The transverse-field Ising model on a 10-site fragment of the face-centred cubic lattice, at Γ = 1

With Pauli matrices on 10 sites, H = C − Γ Σ Xᵢ and C = Σ J ZᵢZⱼ over 13 bonds:
J = 1 on 1–2, 1–3, 1–4, 2–4, 2–7, 2–9, 3–4, 3–8, 3–10, 4–5, 4–6, 7–9, 8–10
Bound the lowest energy E₀.

Bounds are rounded outwards (lower ones down, upper ones up), and the values g(b) are rounded down before they are summed. Errors come from the printed bounds.

C is least, −7, in 18 configurations, such as {2,3,5,6} down, which frustrates 1–4, 7–9, 8–10. So −7 − 10×1 = −17 ≤ E₀ ≤ −10, the energy with every X = 1. Give each site half of its bonds' energy, of size at most ½Σ|J|. Xᵢ anticommutes with that, so E₀ ≥ −2×√(1² + 0.5²) − 4×√(1² + 1²) − √(1² + 1.5²) − 2×√(1² + 2²) − √(1² + 2.5²) ≥ −16.861. That ignores frustration. Sharing out only 0.45C, and bounding the rest by C's minimum, E₀ ≥ −0.55×7 − 2×√(1² + 0.225²) − 4×√(1² + 0.45²) − √(1² + 0.675²) − 2×√(1² + 0.9²) − √(1² + 1.125²) ≥ −15.689.

No off-diagonal element is positive, so E₀ ≥ min Hψ/ψ over configurations, for any ψ > 0 (Barta). Take ψ = r^(C/2) with r = 0.71. If flipping site i raises C by 2bᵢ, then Hψ/ψ = Σ g(bᵢ) with g(b) = −b/2 − 0.71ᵇ, which is at least −2.681 at b = 5, −2.255 at 4, −1.858 at 3, −1.505 at 2, −1.21 at 1, −1 at 0, −0.909 at −1, −0.984 at −2, −1.294 at −3, −1.936 at −4, −3.043 at −5. The worst configuration at each value of C:
C | configurations | down spins of the worst | Hψ/ψ
−7 | 18 | {2,3,5,6} | 2g(4) + g(3) + 3g(1) + 4g(0) ≥ −13.998
−5 | 108 | {2,3,5} | 2g(4) + 3g(1) + 4g(0) + g(−1) ≥ −13.049
−3 | 210 | {1,4,7,9} | g(4) + g(3) + 3g(1) + 3g(0) + 2g(−2) ≥ −12.711
−1 | 216 | {4,7} | g(5) + g(2) + 2g(1) + 2g(0) + g(−1) + 3g(−2) ≥ −12.467
1 | 188 | {2,5,6} | g(4) + 3g(1) + 2g(0) + g(−1) + 2g(−2) + g(−4) ≥ −12.698
3 | 144 | {2,5} | g(4) + g(1) + 2g(0) + 3g(−1) + 2g(−2) + g(−4) ≥ −12.096
5 | 76 | {7,8} | 2g(2) + 2g(0) + 2g(−1) + 2g(−2) + g(−3) + g(−5) ≥ −13.133
7 | 40 | {5,7} | g(2) + g(1) + g(0) + g(−1) + 3g(−2) + 2g(−3) + g(−4) ≥ −12.1
9 | 18 | {7} | g(2) + g(0) + 2g(−1) + 3g(−2) + g(−3) + g(−4) + g(−5) ≥ −13.548
11 | 4 | {5} | g(1) + g(−1) + 4g(−2) + 2g(−3) + 2g(−4) ≥ −12.515
13 | 2 | {} | 2g(−1) + 4g(−2) + g(−3) + 2g(−4) + g(−5) ≥ −13.963
So Barta's bound is E₀ ≥ −13.998.

The eigenvector certifies −12.41910 ≤ E₀ ≤ −12.41909. It has mean X ≈ 0.80, and weight ≈ 0.31 on the 18 minima of C. Optimized Barta and Rayleigh bounds, with sizes counted after symmetry, and errors from that upper end relative to the 2.41909 that it gains below −10:
  log ψ ∝ C (1 parameter): −13.995 (65%) and −12.263 (6.5%)
  a weight per bond (6 parameters): −13.356 (39%) and −12.326 (3.8%)
  + ZᵢZⱼ at distance 2 (12 parameters): −12.774 (15%) and −12.406 (0.54%)
  + all ZᵢZⱼ (15 parameters): −12.700 (12%) and −12.4120 (0.29%)
  + any function of each bᵢ (21 parameters, 0.1 s): −12.535 (4.8%) and −12.4158 (0.14%)
Minimizing ⟨H⟩ subject only to ⟨O†O⟩ ≥ 0 needs no enumeration. It gives −12.738 (13%; 50 moments) with O spanned by 1 and single Paulis, −12.738 (13%; 94 moments) with bond ZZ too and −12.434 (0.62%; 435 moments, 0.3 s) with all bond strings.

The two simple lower bounds at other fields, each retuned, with wC shared out among the sites and the rest bounded by C's minimum:
Γ | w | anticommutation ≥ | r | Barta ≥ | E₀ ≤
0.25 | 0.1 | −9.18 | 0.51 | −8.45 | −7.86
3 | 1 | −33.21 | 0.862 | −32.00 | −30.94
10 | 1 | −101.05 | 0.9526 | −100.70 | −100.31